How much frustration a ferromagnet on the frustrated bilayer anisotropic triangular lattice survives, J = (−0.5, −1, −0.25, −1, J₅)

Spins 1/2 sit on the infinite frustrated bilayer anisotropic triangular lattice. Its 2D cell has two sites (A1, A2), and A1(0,1) is A1 shifted by (0,1) cells. Each cell's 13 bonds form five symmetry classes:
class 1, J₁ = −0.5: A1–A1(0,1), A1–A1(1,−1), A2–A2(0,1), A2–A2(1,−1) (in a layer, making separate nets)
class 2, J₂ = −1: A1–A1(1,0), A2–A2(1,0) (in a layer, making chains)
class 3, J₃ = −0.25: A1–A2 (rungs, making dimers)
class 4, J₄ = −1: A1–A2(0,1), A1–A2(0,−1), A1–A2(1,−1), A1–A2(−1,1) (diagonals between the layers, making separate nets)
class 5, J₅ > 0: A1–A2(1,0), A1–A2(−1,0) (diagonals between the layers, making chains)
H = Σ J Sᵢ·Sⱼ counts each bond once, with ħ = 1. Bound J₅*, the largest J₅ at which the fully polarized state is a ground state.

Bounds are rounded outwards (lower ones down, upper ones up), and a tiny safety margin can shift even round values. Gaps and percentages come from the printed bounds.

Let p₁, p₂, p₃, p₄, p₅ average the singlet projector Π = 1/4 − S·S by class. A cell's energy exceeds the polarized state's by 2p₁ + 2p₂ + 0.25 p₃ + 4p₄ − 2J₅p₅. Three spins obey aΠ₁₂ + bΠ₂₃ ≥ Π₁₃/(1/a + 1/b) for a, b > 0, like conductances in series. The path A1–A2(1,−1)–A2(1,0) spans a class-5 bond. Sharing each ferromagnetic coupling among that path's symmetry copies gives 1 to its one class-1 bond and 2 to its one class-4 bond. So J₅* ≥ 1/(1 + 1/2) = 2/3.

To test a magnon, tilt the spins by small angles proportional to u = 1, −1 on A1, A2, changing sign with each step along the second axis. A bond's Π is then proportional to (Δu)², and by class Σ(Δu)² is 4 × 2² = 16, 0, 4, 0 and 2 × 2² = 8. So J₅* ≤ (0.5 × 16 + 0.25 × 4)/8 = 9/8 = 1.125.

Each of these optimized states lies below the polarized one for J₅ over its entry, by interval arithmetic.
state | J₅* ≤
four unentangled spins, repeated by (1,0) (1,−2), with p₅ = 0.50 | 1.126
two 10-site clusters, repeated by (4,−2) (1,2), with p₅ = 0.60 | 1.030
one 16-site cluster joined by four 4-site gates, repeated by (3,−2) (1,2), with p₅ = 0.61 | 1.013
A search for compact bound states of two, three or four magnons found none that beats one magnon.

Spread the coefficients of 2p₁ + 2p₂ + 0.25 p₃ + 4p₄ − 2J₅p₅ over a cluster to make an operator W, perhaps with added terms whose weights cancel over equivalent places. If W ≥ 0, then summing its symmetry copies shows that no state lies below the polarized one, so J₅* ≥ J₅. Here are six of 50 clusters tried with tuned weights, each the best trade-off of bound and simplicity in its size range, except IV, picked as a weaker contrast:
I, a class-4 bond with four of its 18 neighbours: A1, A2(0,1), A2, A1(0,1), A1(1,0), A2(−1,1)
II, a 6-site simplex with two of its 18 neighbours: A1, A2, A1(1,0), A1(0,1), A2(1,0), A2(0,1), A1(1,1), A1(−1,1)
III, a 6-site simplex with four of its 18 neighbours: A1, A2, A1(1,0), A1(0,1), A2(1,0), A2(0,1), A1(1,1), A1(−1,1), A2(1,1), A2(−1,1)
IV, a tetrahedron with eight of its 16 neighbours: A1, A2, A1(1,0), A2(1,0), A1(0,1), A2(0,1), A1(1,−1), A2(1,−1), A1(−1,0), A2(−1,0), A1(2,0), A2(2,0)
V, a 5-site simplex with eight of its 19 neighbours: A1, A2, A1(1,0), A2(1,0), A2(0,1), A1(0,1), A2(1,−1), A2(1,1), A2(−1,1), A1(1,1), A1(−1,1), A2(−1,0), A2(2,0)
VI, a 6-site simplex with eight of its 18 neighbours: A1, A2, A1(1,0), A1(0,1), A2(1,0), A2(0,1), A1(1,1), A1(−1,1), A2(1,1), A2(−1,1), A1(−1,0), A2(−1,0), A1(2,0), A2(2,0)
The table has the best J₅ at which a search by Newton's method certified each, to 0.001, with the number of free weights in brackets.
cluster | sites | equal weights | tuned weights | added pair terms | added four-site terms | gap relative to 1.013 | seconds
I | 6 | 0.749 | 0.834 (3) | none free | 0.835 (4) | 18% | 0.2
II | 8 | 0.865 | 0.914 (8) | none free | 0.931 (40) | 8.1% | 0.7
III | 10 | 0.877 | 0.931 (6) | none free | 0.940 (54) | 7.2% | 3
IV | 12 | 0.565 | 0.895 (4) | none free | not run | 12% | 3
V | 13 | 0.911 | 0.947 (19) | 0.950 (27) | not run | 6.2% | 18
VI | 14 | 0.925 | 0.950 (11) | 0.951 (15) | not run | 6.1% | 10

At J₅ = 0.95, number the sites of VI from 1 to 14 and share out these weights evenly:
Π, class 1, total 2: 0.919 over 1–4, 2–6, 3–4, 5–6; 0.691 over 1–8, 2–10, 3–7, 5–9; 0.39 over 7–13, 8–11, 9–14, 10–12
Π, class 2, total 2: 1.227 over 1–3, 2–5; 0.819 over 1–11, 2–12, 3–13, 5–14; −0.046 over 4–7, 4–8, 6–9, 6–10
Π, class 3, total 0.25: 0.237 over 1–2, 3–5; −0.084 over 4–6; −0.032 over 7–9, 8–10; 0.129 over 11–12, 13–14
Π, class 4, total 4: 2.066 over 1–6, 2–4, 3–6, 4–5; 2.209 over 1–10, 2–8, 3–9, 5–7; −0.275 over 7–14, 8–12, 9–13, 10–11
Π, class 5, total −1.9: −0.686 over 1–5, 2–3; −0.659 over 1–12, 2–11, 3–14, 5–13; −0.555 over 4–9, 4–10, 6–7, 6–8
Interval Cholesky factorization proves W ≥ 0.00050 outside the polarized multiplet, where it vanishes, so J₅* ≥ 0.95.

The best lower bound is the table's entry for VI with added pair terms, whose certificate isn't printed. So 0.951 ≤ J₅* ≤ 1.013. Cluster VI closes 82% of the distance from 2/3 to 1.013. The softest single magnon found would put the threshold at 1.125, which the state of one 16-site cluster joined by four 4-site gates proves too high by at least 0.112.